A rotor, row by row in Fourier space

(a) A particle on a ring has H = p² + V on 2π-periodic functions, with p = −i d/dθ and V = −4 cos θ + 4 cos 3θ. Enclose its lowest energy E₀.
(b) As in (a), with H = (p − 1/3)² + V.

Bounds are rounded outwards (lower ones down, upper ones up). Gaps and percentages come from the rounded numbers as printed.

(a) On e^(inθ), H has the diagonal dₙ = n², with −2 at distance 1 and 2 at distance 3. For weights wₙ > 0, 2|ab| ≤ ta² + b²/t with t = wₘ/wₙ on each link shows that H ≥ E if (dₙ − E)wₙ ≥ Σ|Hₙₘ|wₘ, summed over m ≠ n, in every row. Start from w = 1 and raise the weights to the least integers that work.

For E = −9/2 the weights are 2, 3, 5, 8, 10, 8, 5, 3, 2 at n = −4, …, 4, and by symmetry half the rows suffice:
  n = 0: (9/2)·10 = 45 ≥ 2(8 + 8) + 2(3 + 3) = 44
  n = 1: (11/2)·8 = 44 ≥ 2(10 + 5) + 2(5 + 2) = 44
  n = 2: (17/2)·5 = 85/2 ≥ 2(8 + 3) + 2(8 + 1) = 40
  n = 3: (27/2)·3 = 81/2 ≥ 2(5 + 2) + 2(10 + 1) = 36
  n = 4: (41/2)·2 = 41 ≥ 2(3 + 1) + 2(8 + 1) = 26
Further out w = 1, the left side is at least 59/2 and the right at most 18. So E₀ ≥ −9/2 = −4.5.

For E = −17/4 the weights are 2, 4, 8, 16, 26, 32, 26, 16, 8, 4, 2 at n = −5, …, 5, and by symmetry half the rows suffice:
  n = 0: (17/4)·32 = 136 ≥ 2(26 + 26) + 2(8 + 8) = 136
  n = 1: (21/4)·26 = 273/2 ≥ 2(32 + 16) + 2(16 + 4) = 136
  n = 2: (33/4)·16 = 132 ≥ 2(26 + 8) + 2(26 + 2) = 124
  n = 3: (53/4)·8 = 106 ≥ 2(16 + 4) + 2(32 + 1) = 106
  n = 4: (81/4)·4 = 81 ≥ 2(8 + 2) + 2(26 + 1) = 74
  n = 5: (117/4)·2 = 117/2 ≥ 2(4 + 1) + 2(16 + 1) = 44
Further out w = 1, the left side is at least 161/4 and the right at most 24. So E₀ ≥ −17/4 = −4.25.

The amplitudes −1, −2, −1, 6, 11, 6, −1, −2, −1 from n = −4 give E₀ ≤ [16 + 36 + 4 + 36 + 36 + 4 + 36 + 16 − 4(2 + 2 − 6 + 66 + 66 − 6 + 2 + 2) + 4(−6 − 22 − 6 − 6 − 22 − 6)]/(1 + 4 + 1 + 36 + 121 + 36 + 1 + 4 + 1) = −120/41 < −2.926.

So −4.250 ≤ E₀ ≤ −2.926, a gap of 41% of the zero-point energy (3.21). Numerically (uncertified) E₀ ≈ −2.9494. On the same scale the lower bounds −4.500 and −4.250 miss it by 48% and 41%, and the upper by 0.73%. Weights ignore the links' signs, and so can't pass about −4.122, the numerical level with every link made negative.

(b) On e^(inθ), H has the diagonal dₙ = (n − 1/3)², with −2 at distance 1 and 2 at distance 3.

For E = −9/2 the weights are 2, 3, 5, 9, 12, 11, 7, 4, 2 at n = −4, …, 4:
  n = −4: (419/18)·2 = 419/9 ≥ 2(1 + 3) + 2(1 + 9) = 28
  n = −3: (281/18)·3 = 281/6 ≥ 2(2 + 5) + 2(1 + 12) = 40
  n = −2: (179/18)·5 = 895/18 ≥ 2(3 + 9) + 2(1 + 11) = 48
  n = −1: (113/18)·9 = 113/2 ≥ 2(5 + 12) + 2(2 + 7) = 52
  n = 0: (83/18)·12 = 166/3 ≥ 2(9 + 11) + 2(3 + 4) = 54
  n = 1: (89/18)·11 = 979/18 ≥ 2(12 + 7) + 2(5 + 2) = 52
  n = 2: (131/18)·7 = 917/18 ≥ 2(11 + 4) + 2(9 + 1) = 50
  n = 3: (209/18)·4 = 418/9 ≥ 2(7 + 2) + 2(12 + 1) = 44
  n = 4: (323/18)·2 = 323/9 ≥ 2(4 + 1) + 2(11 + 1) = 34
Further out w = 1, the left side is at least 473/18 and the right at most 22. So E₀ ≥ −9/2 = −4.5.

For E = −17/4 the weights are 3, 6, 11, 20, 28, 26, 17, 9, 5, 2 at n = −4, …, 5:
  n = −4: (829/36)·3 = 829/12 ≥ 2(1 + 6) + 2(1 + 20) = 56
  n = −3: (553/36)·6 = 553/6 ≥ 2(3 + 11) + 2(1 + 28) = 86
  n = −2: (349/36)·11 = 3839/36 ≥ 2(6 + 20) + 2(1 + 26) = 106
  n = −1: (217/36)·20 = 1085/9 ≥ 2(11 + 28) + 2(3 + 17) = 118
  n = 0: (157/36)·28 = 1099/9 ≥ 2(20 + 26) + 2(6 + 9) = 122
  n = 1: (169/36)·26 = 2197/18 ≥ 2(28 + 17) + 2(11 + 5) = 122
  n = 2: (253/36)·17 = 4301/36 ≥ 2(26 + 9) + 2(20 + 2) = 114
  n = 3: (409/36)·9 = 409/4 ≥ 2(17 + 5) + 2(28 + 1) = 102
  n = 4: (637/36)·5 = 3185/36 ≥ 2(9 + 2) + 2(26 + 1) = 76
  n = 5: (937/36)·2 = 937/18 ≥ 2(5 + 1) + 2(17 + 1) = 48
Further out w = 1, the left side is at least 1177/36 and the right at most 32. So E₀ ≥ −17/4 = −4.25.

The amplitudes −1, −3, −2, 5, 15, 12, 2, −3, −2 from n = −4 give E₀ ≤ [169/9 + 100 + 196/9 + 400/9 + 25 + 64 + 100/9 + 64 + 484/9 − 4(3 + 6 − 10 + 75 + 180 + 24 − 6 + 6) + 4(−5 − 45 − 24 + 10 − 45 − 24)]/(1 + 9 + 4 + 25 + 225 + 144 + 4 + 9 + 4) = −2234/765 < −2.92.

So −4.25 ≤ E₀ ≤ −2.92, a gap of 41% of the zero-point energy (3.21). Numerically (uncertified) E₀ ≈ −2.949. On the same scale the lower bounds −4.50 and −4.25 miss it by 48% and 41%, and the upper by 0.90%. Weights ignore the links' signs, and so can't pass about −4.12, the numerical level with every link made negative.